A one-dimensional cluster A₂B₂ with contact forces

The real line holds two bosons A of mass 1 and two bosons B of mass 2. H = Σpᵢ²/2mᵢ + Σgᵢⱼδ(xᵢ − xⱼ) over six pairs (ħ = 1), where g(AA) = 1, g(AB) = −1 and g(BB) = −1. Is A₂B₂ stable, and where is the bottom E of its spectrum?

Decimal bounds, including those on the margin of stability, are rounded outwards (lower ones down, upper ones up). Percentages come from the printed bounds.

A pair of reduced mass μ has the cusp exp(−κ|x|), with κ = −μg: κ(AA) = −1 × 1/2 = −1/2, κ(AB) = 1 × 2/3 = 2/3 and κ(BB) = 1 × 1 = 1. So AB is bound at −½ × 2/3 × 1 = −1/3 and B₂ is bound at −½ × 1 × 1 = −1/2.

Hall–Post: the internal kinetic energy is the sum of the pairs' relative ones with weights (mᵢ + mⱼ)/6, and each weight divides that pair's energy. Dropping the AA repulsion leaves E ≥ −4 × (1/3)/(1/2) − (1/2)/(2/3) = −41/12 ≥ −3.4167.

Barta: E is at least the least Hψ/ψ of any positive ψ. The product ψ of the six cusps cancels every δ, and decays in each gap at the rate a = Σκ of the pairs spanning it. With vᵢ = −∂ᵢ ln ψ/mᵢ, the four orderings up to reflection have
ordering | a | v | Hψ/ψ = −Σ½mv² | probability
AABB | 5/6, 8/3, 7/3 | −5/6, −11/6, 1/6, 7/6 | −25/72 − 121/72 − 1/36 − 49/36 = −41/12 | 385/1829
ABAB | 5/6, 11/6, 7/3 | −5/6, −1/2, −1/2, 7/6 | −25/72 − 1/4 − 1/8 − 49/36 = −25/12 | 560/1829
ABBA | 5/6, 11/6, 5/6 | −5/6, −1/2, 1/2, 5/6 | −25/72 − 1/4 − 1/4 − 25/72 = −43/36 | 784/1829
BAAB | 7/3, 11/6, 7/3 | −7/6, 1/2, −1/2, 7/6 | −49/36 − 1/8 − 1/8 − 49/36 = −107/36 | 100/1829
The least value, in AABB, proves E ≥ −41/12 ≥ −3.4167. The probabilities go as 1/Πa, halved for ABBA and BAAB with no separate mirror image, and averaging gives E ≤ −14863/7316 ≤ −2.0315.

The v need not be a gradient. Squaring ∂ᵢ + mᵢvᵢ proves E ≥ −max Σ½mv² whenever the separation speeds of two neighbours, before and after their exchange, add up to at least −2g: −2 for AA, 2 for AB and 2 for BB. The optimum rounds to this, with v reversed and negated in mirror images.
ordering | v | Σ½mv²
AABB | −0.49, −1.49, −0.01, 0.99 | 2.2103
ABAB | −1.08, −0.57, −0.05, 1.14 | 2.20895
ABBA | −1.31, −0.5, 0.5, 1.31 | 2.2161
BAAB | −0.99, 0.5, −0.5, 0.99 | 2.2102
In AABB, for instance, AA has 2 × (−1) = −2, AB has 1.48 + 0.52 = 2 with ABAB and BB has 2 × 1 = 2. Hence E ≥ −2.2161.

For an upper bound, let the rate in a gap depend freely on the two groups that it separates: a = 1 for A–AB₂, 2.2 for B–A₂B, 2.4 for A₂–B₂ and 2 for AB–AB.
ordering | probability | v | Σ½mv² | contacts Σga
AABB | 0.2637 | −1, −1.4, 0.1, 1.1 | 2.700 | 1 − 2.4 − 2.2 = −3.6
ABAB | 0.3164 | −1, −0.5, −0.2, 1.1 | 1.980 | −1 − 2 − 2.2 = −5.2
ABBA | 0.3480 | −1, −0.5, 0.5, 1 | 1.500 | −1 − 2 − 1 = −4
BAAB | 0.0719 | −1.1, 0.2, −0.2, 1.1 | 2.460 | −2.2 + 2 − 2.2 = −2.4
The unrounded entries give E ≤ −2.1218, and sums of 3, 8 and 24 such functions, with identical particles told apart and then symmetrized, give −2.1463, −2.1523 and −2.1547 (1.3 s).

Against E ≤ −2.1547, relative gaps are 59% for Hall–Post, 59% for Barta and 2.6% for the unrounded v, whose bound is −2.2115 (10 ms). Dropping the AA repulsion lowers that to −2.668. Uncertified, the optimum's multipliers (and the trial state) give probability 0.306 (0.325) to ABAB, 0.266 (0.309) to ABBA and 0.345 (0.295) to AABB, the trial state's three likeliest orderings, while ⟨δ⟩ is 0.29 (0.39) for AA, 0.85 (0.85) for AB and 1.30 (1.29) for BB.

The same bound on the fragments gives thresholds of at least −1.5496 for A + AB₂, −2/3 for AB + AB, at least −0.5359 for B + A₂B and −1/2 for A₂ + B₂. So A₂B₂ is stable, by at least 0.6051, or about 28% of |E|.